Ising model on the Kekulé-distorted honeycomb lattice, with J₁, J₂, J₃, W and h

The infinite Kekulé-distorted honeycomb lattice has sites (0,−2), (2,−2), (−2,0), (2,0), (−2,2), (0,2), repeated with periods (7,0) and (0,7), with metric R² = x² + xy + y². Each site has a spin σ = ±1, and H = Σ J σᵢσⱼ + Σ W σᵢσⱼσₖ − Σ h σᵢ, counting each pair once, with couplings labelled by symmetry class. W acts on every image of the triangle (2,0), (−2,2), (0,2) (1 per site).

class | R² | example | pairs per site
1 | 4 | (2,0) to (0,2) | 1
2 | 9 | (2,0) to (5,0) | 1/2
3 | 12 | (−2,0) to (0,2) | 1

Bound the ground-state energy per site, E₀, for (J₁, J₂, J₃, W, h) = (12, 13, 7, −1, 2), (−6, 2, 2, 1, 2) and (8, −3, −7, 4, 18).

With spatial averages M = ⟨σ⟩, C = ⟨σᵢσⱼ⟩ and T = ⟨σᵢσⱼσₖ⟩, the energy per site is E = J₁C₁ + (1/2)J₂C₂ + J₃C₃ + WT − hM. An inequality that holds in every state of a small cluster can be averaged over all the cluster's symmetry images. That makes it a linear constraint on these moments in any configuration, periodic or not. Below, a, b, c, … are the values on a cluster's sites, in order, and brackets give the classes of their pairs. Each step adds a constraint that the last optimum violates, and minimizes E again. The steps were picked from a wider search, with the final certificate known.

For (12, 13, 7, −1, 2), E = −2M + 12C₁ + (13/2)C₂ + 7C₃ − T. Term by term, E ≥ −57/2 at the moments (M, C₁, C₂, C₃, T) = (1, −1, −1, −1, 1).
On the pair a (2,0), b (5,0) [in class 2], L₁ = ⟨(1−a)(1−b)⟩ = 1 − 2M + C₂ ≥ 0. It was −2 at the last optimum; now linear programming gives E ≥ −53/2 at (0, −1, −1, −1, 1).
On the triangle a (2,0), b (−2,2), c (0,2) [ac, bc in class 1; ab in 3], ⟨(a+b+c)²⟩ = 3 + 4C₁ + 2C₃ ≥ 1, as the sum is odd, so L₂ = 1 + 2C₁ + C₃ ≥ 0. It was −2; now E ≥ −29/2 at (0, 0, −1, −1, 1).
On (2,−2), (−2,0), (0,2) [all pairs in class 3], (a+b+c)² ≥ 1 gives L₃ = 1 + 3C₃ ≥ 0. It was −2; now E ≥ −83/6 at (0, −1/3, −1, −1/3, 1).
On (2,0), (−2,2), (0,2) [ac, bc in 1; ab in 3; abc in T], L₄ = ⟨(1−a)(1−b)(1−c)⟩ = 1 − 3M + 2C₁ + C₃ − T ≥ 0. It was −1; now E ≥ −79/6 at (−1/3, −1/3, −1, −1/3, 1).
On the sites of L₁, L₅ = ⟨(1+a)(1+b)⟩ = 1 + 2M + C₂ ≥ 0. It was −2/3; now E ≥ −77/6 at (0, −1/3, −1, −1/3, 0).
The certificate is E + 77/6 = 5L₂ + (1/3)L₃ + L₄ + (1/2)L₅ + 6(1 + C₂), in which no term is negative. From above, a search of periodic cells suggests σ = −1 only where 2x − y ≡ 1, 2, 4, 11, 12, 13 mod 14 (12-site cell). Per cell 8 of 12, 6 of 6 and 8 of 12 pairs are antiparallel, which matches the optimum, so E₀ = −77/6.
Relative to the ordering energy (a uniformly random configuration’s energy minus this one’s), 77/6, the gap went 122%, 106%, 13%, 7.8%, 2.6%, 0, and dropping one constraint reopens it to 42% (L₂), 5.2% (L₃), 7.8% (L₄) or 2.6% (L₅). For general couplings the multipliers are (J₁ + 2W)/2 on L₂, (2J₃ − J₁)/6 on L₃, −W on L₄, (−3W − h)/2 on L₅ and (J₂ + 3W + h)/2 on (1 + C₂). Varying J₂ alone, the proof holds for J₂ ≥ 1.

For (−6, 2, 2, 1, 2), E = −2M − 6C₁ + C₂ + 2C₃ + T. With L₁ to L₅, E ≥ −26/3 at (1, 1, 1, −1/3, −1).
On (−2,0), (0,2) [in class 3], L₆ = ⟨(1−a)(1−b)⟩ = 1 − 2M + C₃ ≥ 0. It was −4/3, but (1/3, 1, −1/3, −1/3, −1) still reaches −26/3.
On the sites of L₂, (a+b−c)² ≥ 1 gives L₇ = 1 − 2C₁ + C₃ ≥ 0. It was −4/3; now E ≥ −6 at (1, 1, 1, 1, −1).
On the sites of L₄, L₈ = ⟨(1−a)(1−b)(1+c)⟩ = 1 − M − 2C₁ + C₃ + T ≥ 0. It was −2; now E ≥ −5 at (0, 1, −1, 1, 0).
On a (5,2), b (5,0), c (2,0), d (0,2), e (0,5), f (2,5) [ab, cd, ef in 1; bc, de, fa in 2], one of a = b, b ≠ c, c = d, d ≠ e, e = f, f ≠ a must fail. Their failure rates obey 3(1 − C₁)/2 + 3(1 + C₂)/2 ≥ 1, or L₉ = 4 − 3C₁ + 3C₂ ≥ 0. It was −2; now E ≥ −14/3 at (1/3, 1, −1/3, 1, 1/3).
The certificate is E + 14/3 = (1/2)L₁ + L₇ + L₈ + (1/6)L₉ + (3/2)(1 − C₁). Take σ = −1 only where x − y ≡ 2, 4, 17, 19 mod 21 (18-site cell). Per cell 0 of 18, 6 of 9 and 0 of 18 pairs are antiparallel, which matches the optimum, so E₀ = −14/3.
Relative to the ordering energy, 14/3, the gap went 86%, 86%, 29%, 7.1%, 0, and dropping one constraint reopens it to 14% (L₁), 14% (L₇), 29% (L₈) or 7.1% (L₉). The simpler choice of σ = +1 everywhere has moments (1, 1, 1, 1, 1), so the certificate's nonzero term is L₉ = 4, and it lies (1/6)·4 = 2/3 above the lower bound.

For (8, −3, −7, 4, 18), E = −18M + 8C₁ − (3/2)C₂ − 7C₃ + 4T. With L₁ to L₉, E ≥ −61/2 at (1, 0, 1, 1, −1).
On (2,0), (0,2) [in class 1], L₁₀ = ⟨(1−a)(1−b)⟩ = 1 − 2M + C₁ ≥ 0. It was −1; now E ≥ −217/10 at (3/5, 1/5, 1, 1, −1).
On (2,0), (−2,2), (0,2) [ab in class 3; abc in T], ⟨(1−a)(1+b)(1−c) + (1+a)(1−b)(1−c)⟩ = 2 − 2M − 2C₃ + 2T, so L₁₁ = 1 − M − C₃ + T ≥ 0. It was −8/5; now E ≥ −33/2 at (0, −1, 1, 1, 0).
On a (5,2), b (2,5), c (0,5), d (0,2), e (2,0), f (5,0) [bc, de, fa in 1; ab, cd, ef in 2], one of a = b, b ≠ c, c = d, d ≠ e, e = f, f ≠ a must fail. Their failure rates obey 3(1 − C₂)/2 + 3(1 + C₁)/2 ≥ 1, or L₁₂ = 4 + 3C₁ − 3C₂ ≥ 0. It was −2; now E ≥ −95/6 at (1/3, −1/3, 1, 1, 1/3).
The certificate is E + 95/6 = 7L₁₀ + 4L₁₁ + (1/3)L₁₂ + (1/2)(1 − C₂) + 3(1 − C₃). Take σ = −1 only where x − y ≡ 0 mod 3 (18-site cell). Per cell 12 of 18, 0 of 9 and 0 of 18 pairs are antiparallel, which matches the optimum, so E₀ = −95/6.
Relative to the ordering energy, 95/6, the gap went 93%, 37%, 4.2%, 0, and dropping one constraint reopens it to 37% (L₁₁) or 4.2% (L₁₂). Dropping just L₁₀ costs nothing. As C₁ = −1/3 + (1/3)L₁₂ − (1 − C₂), any configuration within ε of E₀ has −1/3 − 2ε ≤ C₁ ≤ −1/3 + ε.

The searches whose results were kept took 0.06 s, with candidate clusters and inequalities already listed.